Squares of spin sums for a Heisenberg magnet on a graph of six sites and 13 bonds

Site i has spin sᵢ and spin vector Sᵢ (ħ = 1). Enclose the lowest eigenvalue E₀ of
  (a) H = 2S₁·S₂ + 2S₁·S₃ + 2S₁·S₄ + 2S₁·S₅ + 2S₂·S₃ + 2S₂·S₄ + 2S₂·S₅ − S₃·S₄ − S₃·S₅ + 2S₃·S₆ − S₄·S₅ + 2S₄·S₆ + 2S₅·S₆, with all spins 1
  (b) H = S₁·S₂ + 4S₁·S₃ + 4S₁·S₄ + S₁·S₅ + S₂·S₃ + 4S₂·S₄ + 4S₂·S₅ + S₃·S₄ + S₃·S₅ + S₃·S₆ + S₄·S₅ + 4S₄·S₆ + S₅·S₆, with all spins 5/2
  (c) H = 5S₁·S₂ + 3S₁·S₃ + 3S₁·S₄ + 3S₁·S₅ + 3S₂·S₃ + 3S₂·S₄ + 3S₂·S₅ + 5S₃·S₄ + 5S₃·S₅ + S₃·S₆ + 5S₄·S₅ + S₄·S₆ + S₅·S₆, with all spins 5/2

(a) Each Sᵢ² is a number, so any diagonal may be added to the matrix of couplings. The diagonal (4, 4, 8, 8, 8, 6) makes it positive semidefinite:
  2H + 4S₁² + 4S₂² + 8S₃² + 8S₄² + 8S₅² + 6S₆² = (2/3)(S₃ + S₄ + S₅ + 3S₆)² + (2S₁ + S₂ + S₃ + S₄ + S₅)² + (1/3)(3S₂ + S₃ + S₄ + S₅)² + (3/2)(2S₃ − S₄ − S₅)² + (9/2)(S₄ − S₅)².
So E₀ ≥ −[4·2 + 4·2 + 8·2 + 8·2 + 8·2 + 6·2]/2 = −38. Not every square can vanish:
  (S₃ + S₄ + S₅ + 3S₆)² ≥ 6. With A = S₃ + S₄ + S₅ and B = S₆ it equals 3(A + B)² − 2A² + 6B², which is least when A + B, A and B have the spins 1, 2 and 1.
  (2S₁ + S₂ + S₃ + S₄ + S₅)² ≥ 2. With A = S₁ and B = S₂ + S₃ + S₄ + S₅ it equals 2(A + B)² + 2A² − B², which is least when the spins are 0, 1 and 1.
  (3S₂ + S₃ + S₄ + S₅)² ≥ 6. With A = S₂ and B = S₃ + S₄ + S₅ it equals 3(A + B)² + 6A² − 2B², which is least when the spins are 1, 1 and 2.
  (2S₃ − S₄ − S₅)² ≥ 6. With A = S₃ and B = S₄ + S₅ it equals −2(A + B)² + 6A² + 3B², which is least when the spins are 2, 1 and 1.
  (S₄ − S₅)² ≥ 2. With A = S₄ and B = S₅ it equals −(A + B)² + 2A² + 2B², which is least when the spins are 2, 1 and 1.
This adds [(2/3)·6 + 2 + (1/3)·6 + (3/2)·6 + (9/2)·2]/2, and E₀ ≥ −25.

For an upper bound, take coherent spins in a plane, with sites 1 to 6 at 0°, 0°, 180°, 180°, 180°, 0°. Each bond gives its coupling times sᵢsⱼ times a cosine. Leaving out any zeros, ⟨H⟩ = 2 + 2·(−1) + 2·(−1) + 2·(−1) + 2·(−1) + 2·(−1) + 2·(−1) − 1 − 1 + 2·(−1) − 1 + 2·(−1) + 2·(−1) = −19. For classical vectors of lengths sᵢ the same identity gives H ≥ −19, so this is a classical ground state.

To do better, take the state with
  S₃ + S₄ + S₅ (spin 3) and S₁ + S₂ + S₆ (spin 3) coupled to spin 0, with scalar product −12
In a group of sites at its largest spin p, Sᵢ acts as sᵢ/p times the group's spin, and an inner bond gives sᵢsⱼ. This gives ⟨H⟩ = 2 + 2·(−4/3) + 2·(−4/3) + 2·(−4/3) + 2·(−4/3) + 2·(−4/3) + 2·(−4/3) − 1 − 1 + 2·(−4/3) − 1 + 2·(−4/3) + 2·(−4/3) = −25. The bounds meet, so E₀ = −25.

(b) The diagonal (8, 8, 4, 10, 4, 6) makes the couplings positive semidefinite:
  2H + 8S₁² + 8S₂² + 4S₃² + 10S₄² + 4S₅² + 6S₆² = (1/6)(S₃ + 4S₄ + S₅ + 6S₆)² + (1/8)(8S₁ + S₂ + 4S₃ + 4S₄ + S₅)² + (1/66)(3S₂ + 11S₃ − 10S₄ + 2S₅)² + (3/616)(29S₂ + 28S₄ + S₅)² + (51/14)(S₂ + S₅)².
So E₀ ≥ −[8·(35/4) + 8·(35/4) + 4·(35/4) + 10·(35/4) + 4·(35/4) + 6·(35/4)]/2 = −175.

For an upper bound, take coherent spins in a plane, with sites 1 to 6 at 0°, 0°, 180°, 180°, 180°, 0°. Then ⟨H⟩ = 25/4 + 25·(−1) + 25·(−1) + (25/4)·(−1) + (25/4)·(−1) + 25·(−1) + 25·(−1) + 25/4 + 25/4 + (25/4)·(−1) + 25/4 + 25·(−1) + (25/4)·(−1) = −125. For classical vectors the same identity gives H ≥ −125, so this is a classical ground state.

To do better, take the state with
  S₁ + S₂ + S₆ (spin 15/2) and S₃ + S₄ + S₅ (spin 15/2) coupled to spin 0, with scalar product −255/4
This gives ⟨H⟩ = 25/4 + 4·(−85/12) + 4·(−85/12) − 85/12 − 85/12 + 4·(−85/12) + 4·(−85/12) + 25/4 + 25/4 − 85/12 + 25/4 + 4·(−85/12) − 85/12 = −145.

Hence −175 ≤ E₀ ≤ −145, a gap of 21% of the trial energy's depth below the spectrum's mean (at 0).

(c) The diagonal (5, 5, 5, 5, 5, 1/2) makes the couplings positive semidefinite:
  2H + 5S₁² + 5S₂² + 5S₃² + 5S₄² + 5S₅² + (1/2)S₆² = (1/2)(2S₃ + 2S₄ + 2S₅ + S₆)² + 3(S₁ + S₂ + S₃ + S₄ + S₅)² + 2(S₁ + S₂)².
So E₀ ≥ −[5·(35/4) + 5·(35/4) + 5·(35/4) + 5·(35/4) + 5·(35/4) + (1/2)·(35/4)]/2 = −1785/16 = −111.5625. Also
  (2S₃ + 2S₄ + 2S₅ + S₆)² ≥ 11/4. With A = S₃ + S₄ + S₅ and B = S₆ it equals 2(A + B)² + 2A² − B², which is least when the spins are 1, 3/2 and 5/2.
  (S₁ + S₂ + S₃ + S₄ + S₅)² ≥ 3/4, as its spin is at least 1/2.
This adds [(1/2)·(11/4) + 3·(3/4)]/2, and E₀ ≥ −439/4 = −109.75.

For an upper bound, take coherent spins in a plane, with sites 1 to 6 at 0°, 180°, 60°, 180°, 300°, 300°. Then ⟨H⟩ = (125/4)·(−1) + (75/4)·(1/2) + (75/4)·(−1) + (75/4)·(1/2) + (75/4)·(−1/2) + 75/4 + (75/4)·(−1/2) + (125/4)·(−1/2) + (125/4)·(−1/2) + (25/4)·(−1/2) + (125/4)·(−1/2) + (25/4)·(−1/2) + 25/4 = −625/8 = −78.125. For classical vectors the same identity gives H ≥ −1275/16, so no product state is more than 2.0% deeper.

To do better, take the state with
  the singlets S₁·S₂ = S₃·S₅ = S₄·S₆ = −35/4
A bond between separate factors of the state gives ⟨Sᵢᶻ⟩⟨Sⱼᶻ⟩. This gives ⟨H⟩ = 5·(−35/4) + 5·(−35/4) − 35/4 = −385/4 = −96.25.

Hence −109.75 ≤ E₀ ≤ −96.25, a gap of 14% of the trial energy's depth below the spectrum's mean (at 0).